The 2sσ level of FHe¹⁰⁺ at R = 0.3 bohr

An electron in ℝ³ has H = −½Δ − 9/r_A − 2/r_B in atomic units, with A and B fixed 0.3 apart. In ξ = (r_A+r_B)/0.3 and η = (r_B−r_A)/0.3, 2sσ has axial angular momentum m = 0, one node in ξ and no node in η. We enclose the 2sσ eigenvalue E.

Bounds are rounded outwards (lower ones down, upper ones up). Gaps and percentages come from the printed numbers, unless stated otherwise.

At R = 0 the level is the 2s state of charge 11, at −121/8. At large R, 2sσ becomes A's n = 2 parabolic state with n₁ = 1, n₂ = 0, at −81/8.

With E = −(200/9)p², 2r_Ar_B(H−E) splits into
X = −∂(ξ²−1)∂ + p²(ξ²−1) − 3.3ξ on ξ > 1 and Y = −∂(1−η²)∂ + p²(1−η²) − 2.1η on |η| < 1.
Let α be X's second eigenvalue, and β Y's lowest. Both grow with p, and they cancel at the p of 2sσ. So any p and λ with α ≥ λ ≥ −β prove E ≥ −(200/9)p², and the reverse inequalities prove the reverse.

For a lower bound take p = 0.77 and λ = 0.28, and put ν = 3.3/2p = 15/7 and x = 1.54(ξ−1). Expand in Laguerre functions, f = e^(−x/2) Σ cₖLₖ(x). X is the diagonal 3.08(k+1/2) − ν(ν−1) − 3.3, plus D†D with D = x d/dx + x/2 − 8/7. D†D is a sum of squares that link neighbouring k. Dropping the squares that reach k ≥ 3 can only lower X − 0.28. It leaves a diagonal tail ≥ 4.75 and this form, exact in the proof and rounded here:
−4.489c₀² − 1.409c₁² + 1.671c₂² + (1.143c₀ + c₁)² + (0.1429c₁ + 2c₂)².
Gaussian elimination, here and below on the exact form, gives the pivots −3.18 (c₀), 0.0218 (c₁), 1.92 (c₂). Each negative one counts an eigenvalue under λ, and with one negative pivot, α ≥ 0.28.

On series Σ (2l+1)uₗPₗ(η) of Legendre polynomials, Y + 0.28 has the form Σ [(2l+1)(l²+l−1.82)uₗ² + 2.1(l+1)(uₗ−uₗ₊₁)² + 0.5929(l+1)(l+2)(uₗ−uₗ₊₂)²/(2l+3)]. Dropping the squares that reach l ≥ 4 leaves a tail ≥ 18.18 and this symmetric 4×4 band matrix:
l | diagonal | to l+1 | to l+2 | pivot
0 | 0.6753 | −2.1 | −0.3953 | 0.675
1 | 7.551 | −4.2 | −0.7115 | 1.02
2 | 31.80 | −6.3 | – | 2.69
3 | 78.27 | – | – | 39.9
With no negative pivot, β ≥ −0.28 and E ≥ −(200/9)(0.77)² ≥ −13.18.

For an upper bound keep every square, but set the coefficients with k ≥ 3 or l ≥ 4 to zero, which can only raise α and β. At p = 0.765, λ = 0.25 and ν = 110/51, X − 0.25 gives
−4.515c₀² − 1.455c₁² + 1.605c₂² + (1.157c₀ + c₁)² + (0.1569c₁ + 2c₂)² + (−0.8431c₂)²,
with pivots −3.18 (c₀), −0.00931 (c₁), 16.9 (c₂), so α < 0.25. Y + 0.25 gives Σ [(2l+1)(l²+l−1.85)uₗ² + 2.1(l+1)(uₗ−uₗ₊₁)² + 0.585225(l+1)(l+2)(uₗ−uₗ₊₂)²/(2l+3)], which is about −0.50 at (u₀, u₁, u₂, u₃) = (12, 4, 1, 0). So β < −0.25 and E < −13.00.

Keeping N Laguerre and L Legendre terms, and tuning p, gives these bounds on E. The spreads are the distances between the two bounds on α, and on β, at the true p.
N | L | α spread | β spread | lower | upper | gap/(−E) | time
0 | 0 | – | – | −24.5 | none | – | 5 ms
3 | 2 | 0.002 | 0.7 | −15.2 | −12.9 | 18% | 6 ms
3 | 4 | 0.002 | 0.003 | −13.150 | −13.138 | 0.091% | 6 ms
4 | 6 | 0.0002 | 4×10⁻⁷ | −13.14104 | −13.14048 | 0.0043% | 7 ms
5 | 6 | 4×10⁻⁵ | 4×10⁻⁷ | −13.140824 | −13.140727 | 0.00074% | 6 ms
6 | 6 | 8×10⁻⁶ | 4×10⁻⁷ | −13.140788 | −13.140766 | 0.00017% | 7 ms
8 | 6 | 5×10⁻⁷ | 4×10⁻⁷ | −13.1407788 | −13.1407762 | 2.0×10⁻⁵% | 6 ms
10 | 8 | 5×10⁻⁸ | 1×10⁻¹¹ | −13.14077700 | −13.14077687 | 9.9×10⁻⁷% | 7 ms
The first row, with no squares, solves 6p + 1.65/p − 2.7225/p² = 5.4. With long cuts but one whole group of squares omitted, the bound is −17.4 without 2.1(1−η) (32% too low), −16.8 without D†D (28% too low) and −14.12 without p²(1−η²) (7.5% too low).

Uncertified, the eigenfunctions of X and Y for 2sσ have ⟨ξ⟩ = 2.502, ⟨ξ²⟩ = 8.801, ⟨η⟩ = 0.527 and ⟨η²⟩ = 0.452. So ⟨1/r_A⟩ = (20/3)(2.502 + 0.527)/(8.801 − 0.452) = 2.42, ⟨1/r_B⟩ = (20/3)(2.502 − 0.527)/(8.801 − 0.452) = 1.58. Their unrounded values give ⟨−½Δ⟩ = 11.8 and, by the virial theorem, dE/dR = 4.5.

Changing the number of η nodes from 0, cuts that reach a gap of 0.01% before rounding give:
level | ξ, η nodes | p | N | L | E
2sσ | 1, 0 | 0.77 | 4 | 5 | [−13.142, −13.140]
3pσ | 1, 1 | 0.56 | 4 | 5 | [−7.0789, −7.0785]
4dσ | 1, 2 | 0.42 | 5 | 6 | [−3.8493, −3.8492]
5fσ | 1, 3 | 0.33 | 8 | 6 | [−2.4304, −2.4302]
6gσ | 1, 4 | 0.28 | 12 | 7 | [−1.6833, −1.6831]